Twelve impenetrable particles of unequal masses

Point particles of masses 3, 6, 1, 1, 6, 6, 1, 6, 6, 3, 6 and 4 keep that order in a hard box of length 1. H = −Σ(1/mᵢ)∂ᵢ², and ψ vanishes at every contact, so this is a billiard in a 12-simplex. Bound its ground energy E, in units of π².

Bounds are rounded outwards (lower ones down, upper ones up). Percentages come from the printed bounds.

Equal masses m are free fermions with E = 650/m, and adding mass lowers E, so 325/3 ≤ E ≤ 650.

Let s₀, …, s₁₂ be the gaps. Their product φ is positive, and its local energy Hφ/φ, whose minimum is a lower bound (Barta), is 2/(3s₀s₁) + 1/(3s₁s₂) + 2/(s₂s₃) + 2/(s₃s₄) + 1/(3s₄s₅) + 1/(3s₅s₆) + 2/(s₆s₇) + 1/(3s₇s₈) + 1/(3s₈s₉) + 2/(3s₉s₁₀) + 1/(3s₁₀s₁₁) + 1/(2s₁₁s₁₂). Apply AM–GM with the weights (6, 2, 7, 7, 3, 3, 8, 2, 3, 5, 3, 5)/54. The resulting monomial is least at s = (6, 8, 9, 14, 10, 6, 11, 10, 5, 8, 8, 8, 5)/108, so π²E ≥ 8×54³/(5¹⁰·6¹²·7¹⁴·8⁴⁰·9⁹·10²⁰·11¹¹·12⁴·14¹⁴·15⁵·18¹⁸·20⁵)^(1/54), or E ≥ 140.9.

Dropping the kinetic energy of every (k + 1)-th particle turns it into a wall that may stand anywhere. A block between walls costs e/length², and by Hölder the blocks together cost at least (Σ∛e)³. Unequal blocks are triangles and tetrahedra, certified by finite elements. Their e and all cube roots are rounded down.

k | frozen particles | blocks' masses and e | cost
1 | 1, 3, 5, 7, 9, 11 | (6) 1/6; (1) 1; (6) 1/6; (6) 1/6; (3) 1/3; (4) 1/4 | (0.550 + 1 + 0.550 + 0.550 + 0.693 + 0.629)³ ≥ 62.66
1 | 2, 4, 6, 8, 10, 12 | (3) 1/3; (1) 1; (6) 1/6; (1) 1; (6) 1/6; (6) 1/6 | (0.693 + 1 + 0.550 + 1 + 0.550 + 0.550)³ ≥ 81.91
2 | 1, 4, 7, 10 | (6, 1) 2.475; (6, 6) 5/6; (6, 6) 5/6; (6, 4) 1.031 | (1.352 + 0.941 + 0.941 + 1.010)³ ≥ 76.44
2 | 2, 5, 8, 11 | (3) 1/3; (1, 1) 5; (6, 1) 2.475; (6, 3) 1.214; (4) 1/4 | (0.693 + 1.709 + 1.352 + 1.066 + 0.629)³ ≥ 161.7
2 | 3, 6, 9, 12 | (3, 6) 1.214; (1, 6) 2.475; (1, 6) 2.475; (3, 6) 1.214 | (1.066 + 1.352 + 1.352 + 1.066)³ ≥ 113.0
3 | 1, 5, 9 | (6, 1, 1) 8.718; (6, 1, 6) 4.941; (3, 6, 4) 3.506 | (2.058 + 1.703 + 1.519)³ ≥ 147.1
3 | 2, 6, 10 | (3) 1/3; (1, 1, 6) 8.718; (1, 6, 6) 5.220; (6, 4) 1.031 | (0.693 + 2.058 + 1.734 + 1.010)³ ≥ 165.9
3 | 3, 7, 11 | (3, 6) 1.214; (1, 6, 6) 5.220; (6, 6, 3) 3.054; (4) 1/4 | (1.066 + 1.734 + 1.450 + 0.629)³ ≥ 116.1
3 | 4, 8, 12 | (3, 6, 1) 6.416; (6, 6, 1) 5.220; (6, 3, 6) 2.964 | (1.858 + 1.734 + 1.436)³ ≥ 127.1

Each particle moves in k of its k + 1 rows, so E ≥ 62.66 + 81.91 ≥ 144.5, E ≥ (76.44 + 161.7 + 113.0)/2 ≥ 175.5 and E ≥ (147.1 + 165.9 + 116.1 + 127.1)/3 ≥ 185.4. From above, try Πsᵃ, with a power a for each gap.

gap | adjacent Σ1/m | a | Σ(1/m)/(2a − 1) | mean s
s₀ | 1/3 | 5/4 | 2/9 | 3.5/51 = 0.069
s₁ | 1/3 + 1/6 = 1/2 | 5/4 | 1/3 | 3.5/51 = 0.069
s₂ | 1/6 + 1 = 7/6 | 7/4 | 7/15 | 4.5/51 = 0.088
s₃ | 1 + 1 = 2 | 9/4 | 4/7 | 5.5/51 = 0.108
s₄ | 1 + 1/6 = 7/6 | 7/4 | 7/15 | 4.5/51 = 0.088
s₅ | 1/6 + 1/6 = 1/3 | 5/4 | 2/9 | 3.5/51 = 0.069
s₆ | 1/6 + 1 = 7/6 | 7/4 | 7/15 | 4.5/51 = 0.088
s₇ | 1 + 1/6 = 7/6 | 7/4 | 7/15 | 4.5/51 = 0.088
s₈ | 1/6 + 1/6 = 1/3 | 5/4 | 2/9 | 3.5/51 = 0.069
s₉ | 1/6 + 1/3 = 1/2 | 5/4 | 1/3 | 3.5/51 = 0.069
s₁₀ | 1/3 + 1/6 = 1/2 | 5/4 | 1/3 | 3.5/51 = 0.069
s₁₁ | 1/6 + 1/4 = 5/12 | 5/4 | 5/18 | 3.5/51 = 0.069
s₁₂ | 1/4 | 1 | 1/4 | 3/51 = 0.059

With Σ(2a + 1) = 51 and the fourth column's sum, Dirichlet's integral gives π²E ≤ 50×49×(5837/1260)/4. A polynomial factor improves on it:

degree | terms | E ≤ | excess over 185.4 | time
0 | 1 | 287.5 | 55% | 10 ms
1 | 13 | 283.4 | 53% | 10 ms
2 | 91 | 259.7 | 40% | 40 ms
3 | 455 | 252.6 | 36% | 0.7 s

So 185.4 ≤ E ≤ 252.6, where the lower bound is that of k = 3. The last trial state has the mean gaps (0.062, 0.070, 0.093, 0.113, 0.093, 0.063, 0.092, 0.092, 0.062, 0.069, 0.069, 0.066, 0.056).